A random-field ferromagnet on the Shastry–Sutherland lattice, repeating every 16 sites

The infinite Shastry–Sutherland lattice has sites (1,−2), (−2,−1), (2,1), (−1,2), repeated with periods (6,0) and (0,6), with metric R² = x² + y². Spins σ = ±1 have H = −Σ J σσ′ − Σ η σ, with bonds on the pairs at R² = 8 and those at 10. The couplings have periods (12,0) and (0,12). A cell's sites are a (1,−2), b (7,−2), c (−2,−1), d (4,−1), e (2,1), f (8,1), g (−1,2), h (5,2), i (1,4), j (7,4), k (−2,5), l (4,5), m (2,7), n (8,7), o (−1,8), p (5,8). Two letters name a bond, which may cross into the next cell. Unless listed, J = 1 and η = 0.

Sample 1: η = −1 on p; η = 1 on b; η = −2 on n; η = 2 on k; η = −3 on f, i; η = 3 on o; η = −4 on d; η = 4 on a, j, m; η = −5 on g; η = 5 on l.
Sample 2: η = 1 on p; η = 2 on l; η = −3 on i; η = −4 on h, j; η = −5 on c.
Sample 3: η = 1 on d; η = 2 on b, e, j, l; η = −3 on n; η = −4 on p; η = −5 on c, h; η = 5 on a, f, o.
Sample 4: η = −1 on e, h, k; η = 1 on i; η = −2 on a, g; η = 2 on m; η = −3 on p; η = 4 on l.

Bound each sample's ground-state energy per cell, E₀, over all configurations of the infinite lattice.

Per cell, E = −S + 2W, where S is the sum of the strengths |J| and |η|, and W is that sum over the broken (positive) terms. A path of bonds between opposite fields, written [a…b], must break a bond or an end's field. If such paths are weighted so that those through each term add to at most its strength, their total weight is at most W. Those tried here repeat no letter and have at most 6 terms.

Sample 1 has S = 81. Its shortest candidates have 3 terms ([ad], [bd], [bf], [bn], [bp], [fj], [gk], [ik], [il], [im], [jn], [kn], [lp], [mp], [no]), and the best weights give W ≥ 10. Breaking ad, fj, il, im, b, k, n, p in every cell (a single letter is a field) would pay for these, but gives [aed] no break. Allowing up to 4, 5 terms (72, 277 candidates) gives 16, 17.
The certificate puts weight 1 on [ad], [bd], [fj], [im], [il], [ik], [jn], [kn], [mp], [aeg], [dpl], [dhj], [fhl], [gko], [gco], [acfg], [fbno]. So E₀ ≥ −81 + 2·17 = −47.
Setting σ = +1 only on a, j, k, l, m, o breaks ac, ad, ae, co, fj, gk, hj, hl, ik, il, im, jn, kn, lp, mp, no, b, so W = 17 and E₀ = −47. The shortest paths proved 59% of W. A ground state can break terms with spare strength only at zero density, and here these are am, ao, bc, bp, de, eh, ei, gi, jk, jl, lm, mo, np, a, g, j, l, m.

Sample 2 has S = 59. Its shortest candidates have 3 terms ([hl], [il], [jl]), and the best weights give W ≥ 2. Breaking l in every cell would pay for these, but gives [cbp] no break. Allowing up to 4 terms (13 candidates) gives 3.
The certificate puts weight 1 on [il], [jl], [imp]. So E₀ ≥ −59 + 2·3 = −53.
Setting σ = −1 on the whole cell breaks l, p, so W = 3 and E₀ = −53. The shortest paths proved 67% of W.

Sample 3 has S = 81. Its shortest candidates have 3 terms ([ac], [bc], [bn], [bp], [cf], [co], [dh], [dp], [eh], [fh], [hj], [hl], [jn], [lp], [no]), and the best weights give W ≥ 13. Breaking ac, cf, co, eh, fh, hj, hl, jn, lp, no, b, d in every cell would pay for these, but gives [amp] no break. Allowing up to 4 terms (57 candidates) gives 17.
The certificate puts weight 1 on [ac], [bp], [bc], [cf], [co], [dh], [eh], [fh], [hj], [hl], [jn], [lp], [no], [cgf], [edp], [nko], [omp]. So E₀ ≥ −81 + 2·17 = −47.
Setting σ = +1 on the whole cell breaks c, h, n, p, so W = 17 and E₀ = −47. The shortest paths proved 76% of W. Strength is spare on ad, ae, am, ao, bd, bf, bn, eg, ei, fj, gi, gk, ik, il, im, jk, jl, lm, np, a, f, o.

Sample 4 has S = 57. Its shortest candidates have 3 terms ([am], [ei], [gi], [hl], [ik], [lp], [mp]), and the best weights give W ≥ 5. Breaking am, hl, lp, mp, i in every cell would pay for these, but gives [aom] no break. Allowing up to 4 terms (33 candidates) gives 7.
The certificate puts weight 1 on [am], [gi], [hl], [lp], [mp], [eil], [kjl]. So E₀ ≥ −57 + 2·7 = −43.
Setting σ = −1 on the whole cell breaks i, l, m, so W = 7 and E₀ = −43. The shortest paths proved 71% of W.

All this took 0.2 s, with the cell's paths already listed.